Quantum Max Cut on a graph with 7 vertices and 15 edges

On 7 qubits, hᵢⱼ = (1 − SWAPᵢⱼ)/2 projects on a singlet. Bound the top eigenvalue λ of Σ hᵢⱼ over the 15 edges 1–2, 1–6, 2–3, 2–4, 2–5, 2–6, 3–4, 3–5, 3–7, 4–5, 4–6, 4–7, 5–6, 5–7, 6–7.

Bounds are rounded outwards (lower ones down, upper ones up). Percentages come from the printed bounds, and the share of λ that the matching achieves is rounded down.

Any state's score bounds λ from below. A maximum cut, {1,4,5,7} | {2,3,6}, misses 2–3, 2–6, 4–5, 4–7, 5–7, and scores 10/2 as a product state. Singlets on the matching 2–5, 3–7, 4–6 leave 1/4 on the other edges, and score 3 + 12/4 = 6.

From above, a star of d edges has Σh ≤ (d+1)/2, so the positive parts of 2⟨h⟩ − 1 form a fractional matching. Its dual, yᵢ + yⱼ ≥ 1 with y = 1/2 on every vertex, gives λ ≤ (15 + 3.5)/2 = 9.25.

Squares of Hermitian operators are nonnegative, and expand by h² = h and {hᵢⱼ, hᵢₖ} = (hᵢⱼ + hᵢₖ − hⱼₖ)/2. Images are under the 4 symmetries generated by (4 5) and (2 6)(3 7).
  (7 − 3(h₁₂ + h₂₃ + h₂₄ + h₂₅) − h₂₆)² = 49 − 18(h₁₂ + h₂₃ + h₂₄ + h₂₅) − 7h₂₆ − 4.5(h₁₃ + h₁₄ + h₁₅ + h₃₄ + h₃₅ + h₄₅) − 1.5(h₁₆ + h₃₆ + h₄₆ + h₅₆), weight 8, 2 images
  (2 − (h₂₃ + h₃₄ + h₃₅ + h₃₇))² = 4 − 1.5(h₂₃ + h₃₄ + h₃₅ + h₃₇) − 0.5(h₂₄ + h₂₅ + h₂₇ + h₄₅ + h₄₇ + h₅₇), weight 60, 2 images
  (9 − 4(h₂₄ + h₃₄ + h₄₆ + h₄₇) − 5h₄₅)² = 81 − 22(h₂₄ + h₃₄ + h₄₆ + h₄₇) − 25h₄₅ − 8(h₂₃ + h₂₆ + h₂₇ + h₃₆ + h₃₇ + h₆₇) − 10(h₂₅ + h₃₅ + h₅₆ + h₅₇), weight 3, 2 images
  (3 − 2(h₁₂ + h₁₆ + h₂₆))² = 9 − 6(h₁₂ + h₁₆ + h₂₆), weight 21
  (3 − 2(h₃₄ + h₃₇ + h₄₇))² = 9 − 6(h₃₄ + h₃₇ + h₄₇), weight 5, 2 images
The weighted sum is ≥ 0, with constant 2×8×49 + 2×60×4 + 2×3×81 + 21×9 + 2×5×9 = 2029. Dropping non-edges, each coefficient of −h should reach 282:
  1–2, 1–6: 8×18 + 8×1.5 + 21×6 = 282
  2–3, 6–7: 8×18 + 60×1.5 + 2×3×8 = 282
  2–4, 2–5, 4–6, 5–6: 8×18 + 8×1.5 + 60×0.5 + 3×22 + 3×10 = 282
  2–6: 2×8×7 + 2×3×8 + 21×6 = 286
  3–4, 3–5, 4–7, 5–7: 8×4.5 + 60×1.5 + 60×0.5 + 3×22 + 3×10 + 5×6 = 282
  3–7: 2×60×1.5 + 2×3×8 + 2×5×6 = 288
  4–5: 2×8×4.5 + 2×60×0.5 + 2×3×25 = 282
So λ ≤ 2029/282 < 7.1951.

Diagonalization certifies 6.76872 ≤ λ ≤ 6.76873. Measured from the lower end, the stars are 37% off and these squares 6.3%. At level k of a hierarchy, a semidefinite program finds the best sum of squares of degree-k polynomials in Paulis or swaps:
  Pauli level 1 (10 moments): λ ≤ 8.4576, 25% off
  swap level 1 (47 moments): λ ≤ 6.8945, 1.9% off
  Pauli level 2 (47 moments): λ ≤ 6.8505, 1.2% off
  swap level 2 (81 moments, 0.4 s): λ ≤ 6.76873, <0.001% off

Uncertified ⟨h⟩ at swap level 1 (in brackets, the top eigenstate), for one edge of each symmetry class: 0.63 (0.54) on 1–2, 0.43 (0.46) on 2–3, 0.50 (0.57) on 2–4, 0.21 (0.25) on 2–6, 0.44 (0.37) on 3–4, 0.58 (0.75) on 3–7, 0.25 (0.00) on 4–5. The relaxation puts 7.800 on the 21 pairs within {1…7}, where a total spin ≥ 1/2 allows (7 − 1)(7 + 3)/8 = 7.5. That constraint alone gives 6.7946, closing 79% of the gap.

Total spin 7/2 scores 0. For each lower total spin S, the top eigenvalue, and its bound from swap level 1 with ⟨hS²⟩ = S(S+1)⟨h⟩ imposed:
  S = 5/2, irrep [6,1], dimension 7 − 1 = 6: x/2 ≈ 3.309, where x² − 11x + 29 = 0; bound 3.310
  S = 3/2, irrep [5,2], dimension 21 − 7 = 14: 5.578; bound 5.591
  S = 1/2, irrep [4,3], dimension 35 − 21 = 14: x/2 ≈ 6.769, where x⁴ − 45x³ + 754x² − 5575x + 15347 = 0; bound 6.787
Only S = 1/2 has a bound reaching λ.

By the printed squares alone, the matching achieves 6/7.1951 ≥ 83.3% of λ.